A moment hierarchy for Mn₈ as a triakis tetrahedron

Sites 1, 3, 5, 8 are Mn²⁺ (s = 5/2); sites 2, 4, 6, 7 are Mn³⁺ (s = 2). H = Σ J Sᵢ·Sⱼ over 18 bonds (model values, cm⁻¹):
J = 6 on 2–4, 2–6, 2–7, 4–6, 4–7, 6–7
J = 2 on 1–2, 1–4, 1–7, 2–3, 2–8, 3–4, 3–6, 4–5, 5–6, 5–7, 6–8, 7–8
It has 810,000 states and 24 site symmetries. Enclose its ground-state energy E₀.

Bounds are rounded outwards (lower ones down, upper ones up). Gaps and percentages come from the printed bounds.

Luttinger–Tisza. As a matrix, J + diag(μ) ⪰ 0 for μ = 1.66 on {1,3,5,8} and 8.42 on {2,4,6,7}. Then H + ½Σ μSᵢ² is a sum of squares, and E₀ ≥ −½Σ μ s(s+1) = −½(4×1.66×8.75 + 4×8.42×6) ≥ −130.09. With s² instead, unentangled states have ⟨H⟩ ≥ −88.11.

Or split H into solvable pieces and their symmetry images, and add up the minima. S(A) sums the spins on the sites A:
  S(1,2,4,7)² ≥ (1/2)×(3/2) = 0.75; likewise S(2,3,4,6)², S(2,6,7,8)² and S(4,5,6,7)²
  S(2,4,6,7)² ≥ 0
Pairs in several pieces get their full J: 3×2 = 6 on 2–4 (and pairs equivalent by symmetry). Subtract the squares' s(s+1) terms, 4×8.75 + 16×6 = 131. So E₀ ≥ 4×0.75 − 131 = −128. Luttinger–Tisza's optimum would make S(1,2,4,7)² ≈ 0.26, below its minimum.

From above, couple spins of sizes a and b to c (a ⊗ b → c), step by step. In a coupled state Sᵢ acts as gᵢS(A) (projection theorem), with g = 1 at first. Joining A to B adds the energy K times the product S(A)·S(B), where K = Σ J gᵢgⱼ over the bonds between them:
  Align S(1,4,6,8) to 9: g = 2/9 for s = 2 and 5/18 for s = 5/2, inner bonds 2×2×5 + 6×4 = 44.
  Align S(2,3,5,7) to 9: g = 2/9 for s = 2 and 5/18 for s = 5/2, inner bonds 2×2×5 + 6×4 = 44.
  S(1,4,6,8) with S(2,3,5,7), 9 ⊗ 9 → 0: product (0 − 90 − 90)/2 = −90, K = 8×2×(2/9)×(5/18) + 4×6×(2/9)×(2/9) = 176/81, energy −1760/9.
So E₀ ≤ 2×44 − 1760/9 = −968/9, with S = 0.

Matrix-product states of spin 0 keeping 10 and 30 multiplets (0.7 s) certify E₀ ≤ −108.401 and −108.401. From below, minimize ⟨H⟩ over moments that obey ⟨O†O⟩ ≥ 0 for O in a growing span of operators, and two commutator conditions that any ground state meets. Quadratics are Sᵢ·Sⱼ, Sᵢ×Sⱼ and the symmetric traceless tensors SᵢᵃSⱼᵇ (also with i = j). Gaps are relative to the best trial energy, −108.401:
  the identity and the 8 spins, which is Luttinger–Tisza with the best μ (4 moments, <0.1 s): E₀ ≥ −129.97, gap 20%
  + quadratics on the 18 bonds (29 moments, <0.1 s): E₀ ≥ −112.19, gap 3.5%
  + quadratics on all 28 pairs (36 moments, 0.1 s): E₀ ≥ −108.77, gap 0.34%
  + ⟨[H, Sᵢ·Sⱼ×Sₖ]⟩ = 0 (36 moments, <0.1 s): E₀ ≥ −108.75, gap 0.32%
  + ⟨[O†, [H, O]]⟩ ≥ 0 (36 moments, 0.4 s): E₀ ≥ −108.74, gap 0.31%
  + Sᵢ(Sⱼ·Sₖ) and Sᵢ·Sⱼ×Sₖ on connected sites (211 moments, 0.6 s): E₀ ≥ −108.418, gap 0.016%
So −13.5523 ≤ E₀/8 ≤ −13.5501. Entanglement gains at least −88.11 + 108.401 = 20.291 cm⁻¹, and the enclosure's width, 0.017, is 0.084% of that.

The quadratics gain 21.2 in reaching −108.77. That bound falls to −113.61 (23% of the gain lost) without Sᵢ·Sⱼ, falls to −127.33 (88% of the gain lost) without Sᵢ×Sⱼ and barely changes without the tensors.

Uncertified mean ⟨Sᵢ·Sⱼ⟩ in the last relaxation (trial state in brackets):
  distance 1: −1.89 (−1.89) on 12 pairs like 1–2, −1.75 (−1.75) on 6 pairs like 2–4
  distance 2: −2.66 (−2.67) on 6 pairs like 1–3, 4.92 (4.92) on 4 pairs like 1–6
The pieces' gap of 18% arises as the trial state's unrounded correlations give S(1,2,4,7)² ≈ 4.9 against 0.75 and S(2,4,6,7)² ≈ 3.0 against 0.

With ⟨H⟩ at most the trial energy, quadratics and commutators certify that in any ground state ⟨Sᵢ·Sⱼ⟩, averaged over the 12 pairs like 1–2, is in [−2.24, −1.86], out of [−7, 5]. Likewise S(S+1) ≤ 31.2, so the total spin is at most 5.